An electron in a hexagonal nanocrystal with 13 facets

In nm, the crystal is cut out by x ≤ 2, z ≤ 2 and x − z ≤ 3, with their images under rotations by 60° about z. Bound the lowest eigenvalue λ of the continuum −∇² with hard walls, and the confinement energy 38.1λ/m meV for an effective mass of m = 0.25 electron masses.

Bounds are rounded outwards (lower ones down, upper ones up). Gaps, percentages and energies in meV come from the printed bounds.

facet | copies | corners | area | distance from (0, 0, 0) | copies×area/distance
x = 2 | 6 | (2, −2√3/3, −1), (2, 2√3/3, −1), (2, 2√3/3, 2), (2, −2√3/3, 2) | 4√3 | 2 | 12√3
z = 2 | 1 | (−2, −2√3/3, 2), (0, −4√3/3, 2), (2, −2√3/3, 2), (2, 2√3/3, 2), (0, 4√3/3, 2), (−2, 2√3/3, 2) | 8√3 | 2 | 4√3
x − z = 3 | 6 | (0, 0, −3), (2, 2√3/3, −1), (2, −2√3/3, −1) | 4√6/3 | 3√2/2 | 16√3/3

The volume is 16√3 + 16√3/3 + 8√3 = 88√3/3, and a ball of that volume has a lower level (Faber–Krahn), so λ ≥ 1.869. A trial state that is constant on scaled copies of the surface gives λ ≤ π²Σ(area/distance)/(3×volume) ≈ π²×36.950/(3×50.807), at most 2.393.

The section at height z has the area S = 18√3 + 12√3 z + 2√3 z² for −3 ≤ z ≤ −1 and 8√3 for −1 ≤ z ≤ 2. By Faber–Krahn in the plane it costs at least V = (2.4048255…)²π/S, so the lowest level of −f″ + Vf is a lower bound. With each slab's least V, integrate −f″ + Vf = 1.88f downwards from f(2) = 0:

down to z | largest S | V ≥ | −f′/f
1.75 | 13.86 | 1.31 | 3.95
1.5 | 13.86 | 1.31 | 1.90
1.25 | 13.86 | 1.31 | 1.19
1 | 13.86 | 1.31 | 0.802
0.75 | 13.86 | 1.31 | 0.547
0.5 | 13.86 | 1.31 | 0.354
0.25 | 13.86 | 1.31 | 0.192
0 | 13.86 | 1.31 | 0.046
−0.25 | 13.86 | 1.31 | −0.097
−0.5 | 13.86 | 1.31 | −0.247
−0.75 | 13.86 | 1.31 | −0.418
−1 | 13.86 | 1.31 | −0.628
−1.25 | 13.86 | 1.31 | −0.919
−1.5 | 10.61 | 1.71 | −1.25
−1.75 | 7.794 | 2.33 | −1.65
−2 | 5.413 | 3.35 | −2.15
−2.25 | 3.464 | 5.24 | −2.75
−2.5 | 1.949 | 9.32 | −2.80
−2.75 | 0.8660 | 20.9 | 1.38
−3 | 0.2165 | 83.9 | 8.91

With no node, λ ≥ 1.88. Among states even under x → −x and y → −y, Liu's Crouzeix–Raviart bound (11520 faces) puts the first two levels above 1.85 and 3.37. Given the second, Lehmann–Goerisch turns each Ritz upper bound into a lower one, here with polynomials on 47 tetrahedra:

degree | functions | lower | upper | gap/upper | time
2 | 59 | 1.92 | 2.08 | 7.7% | 20 ms
3 | 203 | 2.0058 | 2.0108 | 0.25% | 30 ms
4 | 486 | 2.00832 | 2.00933 | 0.050% | 70 ms
6 | 1657 | 2.00890 | 2.00904 | 0.0070% | 0.3 s

With 2.00890 ≤ λ ≤ 2.00904, the energy is 306.156 to 306.178 meV, of which Faber–Krahn proves 93% and the slices 94%. The lowest level that is odd under x → −x lies in [4.1395, 4.1465], by the same method, so it is 324.6 to 325.8 meV higher.